Vibrational levels v = 0 to 5 of ²⁷Al¹³⁰Te

The ²Σ⁺ state of ²⁷Al¹³⁰Te, not rotating and with electron spin ignored, is modelled in cm⁻¹ on the whole line by

H = −1.698 d²/dx² + V, V = 22600y² + 1300y³ − 300y⁴ − 1500y⁵, y = 1 − e⁻ˣ < 1.

Here x = 1.5(r − 2.395) for a bond length r in Å, and the reduced mass 22.341 u gives the kinetic coefficient K = 1.698. V was fitted to CCSD(T)/def2-TZVPP energies from 2.17 to 2.74 Å (rms error 1 cm⁻¹ about its unrounded minimum) and made to keep a single well outside that range; the rounded numbers define H.

Enclose the eigenvalues E₀ < … < E₅. Could a single Morse curve have these 6 levels? All claims are about this model, not about experiment.

Bounds, including derived ones and any figure marked "at least", are rounded outwards (lower ones down, upper ones up). Unless stated otherwise, widths and differences come from the printed numbers.

A lower bound on E₅ from a trial function needs one on E₆ first. The Morse curve M = 22070(y + 0.0006)² − 1 lies under V, since V − M ≈ 0.9921 − 26.48y + 530y² + 1300y³ − 300y⁴ − 1500y⁵ is never negative for y ≤ 1 (Sturm's theorem). Its levels, 387.4008(v + ½) − 1.698(v + ½)² − 1, are lower bounds by the min–max principle: E₀ ≥ 192.2, E₁ ≥ 576.2, E₂ ≥ 956.8, E₃ ≥ 1334.1, E₄ ≥ 1707.9, E₅ ≥ 2078.3 and E₆ ≥ 2445.3.

As trial functions take φ_v = exp(−(115.07 − v)x − 115.4e⁻ˣ) L_v^(230.14 − 2v)(230.8e⁻ˣ), with L a Laguerre polynomial. They are the eigenfunctions of a Morse curve close to 22613(y + 0.00147)², and their mean energies ε and variances σ² are rational. Kato's inequalities, ε − σ²/(β − ε) ≤ E_v ≤ ε + σ²/(ε − α) for E_(v−1) ≤ α < ε < β ≤ E_(v+1), pass each level's best bound so far to its neighbour. Going down, the first step is 2106.2519 − 50.702/(2445.3 − 2106.2519) for E₅. Going up from E₀ ≤ 195.504, the first step is 584.0689 + 23.82/388.5649 for E₁.

v | ε | σ² | lower | upper
0 | 195.5034 | 11.63 | 195.473 | 195.504
1 | 584.0689 | 23.82 | 584.007 | 584.131
2 | 969.4422 | 21.61 | 969.385 | 969.499
3 | 1351.6075 | 18.56 | 1351.558 | 1351.657
4 | 1730.5491 | 25.46 | 1730.481 | 1730.617
5 | 2106.2519 | 50.702 | 2106.102 | 2106.387

Lehmann's method uses all functions at once: if (H − λ)(H − 2445.3) is negative on a j-dimensional space, at least j levels lie between λ and 2445.3, and as at most 6 lie below that, E_(6−j) > λ. Take exp(−(110.07 + k)x − 115.4e⁻ˣ) for k = 0, …, N − 1, which span φ₀ to φ₅ at N = 6. With Ritz values from above, the widths, in parts per million of the fundamental (388.6 cm⁻¹), are as follows. The first row is the table above, and the others are taken before rounding. Only the first row's time includes optimizing the exponents.

functions | E₀ | E₁ | E₂ | E₃ | E₄ | E₅ | time
one each | 80 | 320 | 290 | 250 | 350 | 730 | 500 ms
N = 6 | <0.001 | 0.063 | 2.9 | 30 | 75 | 330 | 9 ms
N = 10 | <0.001 | <0.001 | <0.001 | <0.001 | 0.0018 | 0.14 | 8 ms
N = 14 | <0.001 | <0.001 | <0.001 | <0.001 | <0.001 | <0.001 | 20 ms

For v = 2 and 3, ε is provably below E_v (by up to 0.0082), so the mean alone would have been a false upper bound. The best of these enclosures for ²⁷Al¹³⁰Te, rounded outwards, are:

v | E_v | E_v − 2E_(v−1) + E_(v−2)
0 | [195.47488, 195.47489] | –
1 | [584.06817, 584.06818] | –
2 | [969.45038, 969.45039] | [−3.21110, −3.21106]
3 | [1351.60873, 1351.60874] | [−3.22388, −3.22384]
4 | [1730.53054, 1730.53055] | [−3.23656, −3.23652]
5 | [2106.20326, 2106.20327] | [−3.24911, −3.24907]

A Morse spectrum has equal second differences, so these levels are not one. Extrapolating it from the lowest three gives 10E₂ − 15E₁ + 6E₀ for v = 5. That lies in [2106.33038, 2106.33069], and is too high by at least 0.12 cm⁻¹.

Gaps and ratios use the printed bounds unless stated. Intermediate decimals and uncertified values are each rounded from full precision.